Four strictly correlated electrons in a harmonic dot

In the continuous plane, four electrons have the angle-averaged density ρ of oscillator orbitals of unit length. By radial nodes and angular momentum, the occupations are 1 in (0, 0), 2 in (0, 1) and 1 in (0, 2). Pairs at distance d repel with w = 1/d − 1/√(d² + 16). V is the least mean repulsion of any plan, a joint distribution of the 4 positions with density ρ.

Bounds on V are rounded outwards (lower ones down, upper ones up), and percentages come from the printed numbers unless stated otherwise.

A first bound uses only ∫r²ρ = 1·1 + 2·2 + 1·3 = 8. As Σ_{i<j} d² = 4Σ|r_i|² − |Σr_i|², the mean d² of the 6 pairs is at most (2/3)·8 ≈ 5.33, and since w is falling and convex in d², V is at least 6 times w at that d²: V ≥ 1.29.

Upper bounds. The mean number N(r) within r is 1, 2, … at r = 0.903, 1.28, 1.67. Cut ρ into 1600 thin annuli of equal weight, deal them into 400 equally likely configurations, optimize each one's angles and rotate it at random. Placing electrons at N(r) = t, 1 + t, 2 + t, … for 0 < t < 1 gives V ≤ 1.66814, the zigzag t, 2 − t, 2 + t, 4 − t gives 1.62761, and annealing the deal gives 1.62321 (3 s).

Lower bounds. Suppose w ≥ g = u(r) + u(r′) + Σ_{l≤L} K_l(r, r′) cos lθ at all radii and mutual angles θ, where each kernel K_l is positive semidefinite. Summed over all pairs and self-pairs, its term is a sum of squared multipole moments, which average at least those of ρ (zero for l > 0). So V ≥ 3∫ρu + ½∬ρρK₀ − ½Σ∫ρK_l(r, r). A semidefinite program finds g in 18 radial splines, and interval arithmetic checks it everywhere, lowering it slightly where needed. Gaps to the best plan are relative to its repulsion:
L | unknowns | V ≥ | gap | time | g at r = r′ = 1.3
0 | 171 | 1.19318 | 26% | 4 s | 0.175
1 | 342 | 1.57621 | 2.9% | 5 s | 0.303 + 0.159 cos θ
2 | 513 | 1.62121 | 0.12% | 6 s | 0.359 + 0.228 cos θ + 0.044 cos 2θ
3 | 684 | 1.62136 | 0.11% | 7 s | 0.359 + 0.228 cos θ + 0.044 cos 2θ
Terms of g under 0.0005 in size are left out.

So 1.62136 ≤ V ≤ 1.62321. What follows is uncertified. In the best plan, multipole fluctuations account for 5% of the unrounded gap (l = 1), 10% (l = 2) and 5% (l = 3). The rest is any other l, w − g on the plan's pairs, and discretization.

The bound's derivative approximates the Kantorovich potential v = δV/δρ; a trap −v would balance the repulsion. The last three columns are averages over the best plan, for an electron at r and for the count within r:
r | N(r) | ρ | v − v(2.3) | outward force | distance to nearest neighbour | count's variance
0.43 | 0.20 | 0.37 | 0.959 | 0.41 | 1.6 | 0.16
0.71 | 0.59 | 0.41 | 0.827 | 0.52 | 1.7 | 0.24
0.9 | 0.99 | 0.42 | 0.722 | 0.55 | 1.7 | 0.09
1.1 | 1.51 | 0.39 | 0.608 | 0.57 | 1.7 | 0.33
1.2 | 1.78 | 0.37 | 0.550 | 0.58 | 1.7 | 0.20
1.3 | 2.06 | 0.34 | 0.491 | 0.59 | 1.7 | 0.28
1.5 | 2.60 | 0.27 | 0.375 | 0.57 | 1.7 | 0.35
1.7 | 3.06 | 0.19 | 0.265 | 0.53 | 1.7 | 0.18
1.9 | 3.42 | 0.13 | 0.166 | 0.47 | 1.9 | 0.24
2.3 | 3.83 | 0.041 | 0 | 0.36 | 2.2 | 0.14

How closely the rounded series for g follow w at r = r′ = 1.3:
θ | w | L = 1 | L = 2 | L = 3
15° | 2.698 | 0.457 | 0.617 | 0.617
30° | 1.240 | 0.441 | 0.578 | 0.578
45° | 0.762 | 0.415 | 0.520 | 0.520
60° | 0.531 | 0.383 | 0.451 | 0.451
75° | 0.399 | 0.344 | 0.380 | 0.380
90° | 0.317 | 0.303 | 0.315 | 0.315
105° | 0.263 | 0.262 | 0.262 | 0.262
120° | 0.226 | 0.224 | 0.223 | 0.223
150° | 0.186 | 0.165 | 0.184 | 0.184
180° | 0.175 | 0.144 | 0.175 | 0.175

Each program's dual is a relaxed pair distribution. In any plan 4 + 2⟨Σ_{i<j} cos lθ⟩ is a mean square, but these distributions need to keep it nonnegative only for l ≤ L:
l | L = 1 | L = 2 | L = 3 | plan
1 | 0.1 | 0.2 | 0.2 | 0.2
2 | −5 | 0.2 | 0.2 | 0.1
3 | 13 | 1.3 | 1.7 | 1.6
4 | 6 | 13 | 13 | 11
5 | −5 | −1.2 | −0.9 | 2.0
6 | 8 | 3 | 3 | 2.0

Some of the plan's configurations, as radii and angles from the outermost, with their repulsion before rounding:
1.7 at 0°, 1.7 at 150°, 1.3 at 255°, 0.31 at 75°: repulsion 1.63
2.0 at 0°, 1.5 at 166°, 1.1 at 266°, 0.52 at 70°: repulsion 1.63
2.2 at 0°, 1.4 at 172°, 1.1 at 272°, 0.66 at 70°: repulsion 1.60
1.9 at 0°, 1.5 at 177°, 0.99 at 273°, 0.77 at 82°: repulsion 1.67
2.5 at 0°, 1.3 at 180°, 0.87 at 284°, 0.86 at 75°: repulsion 1.53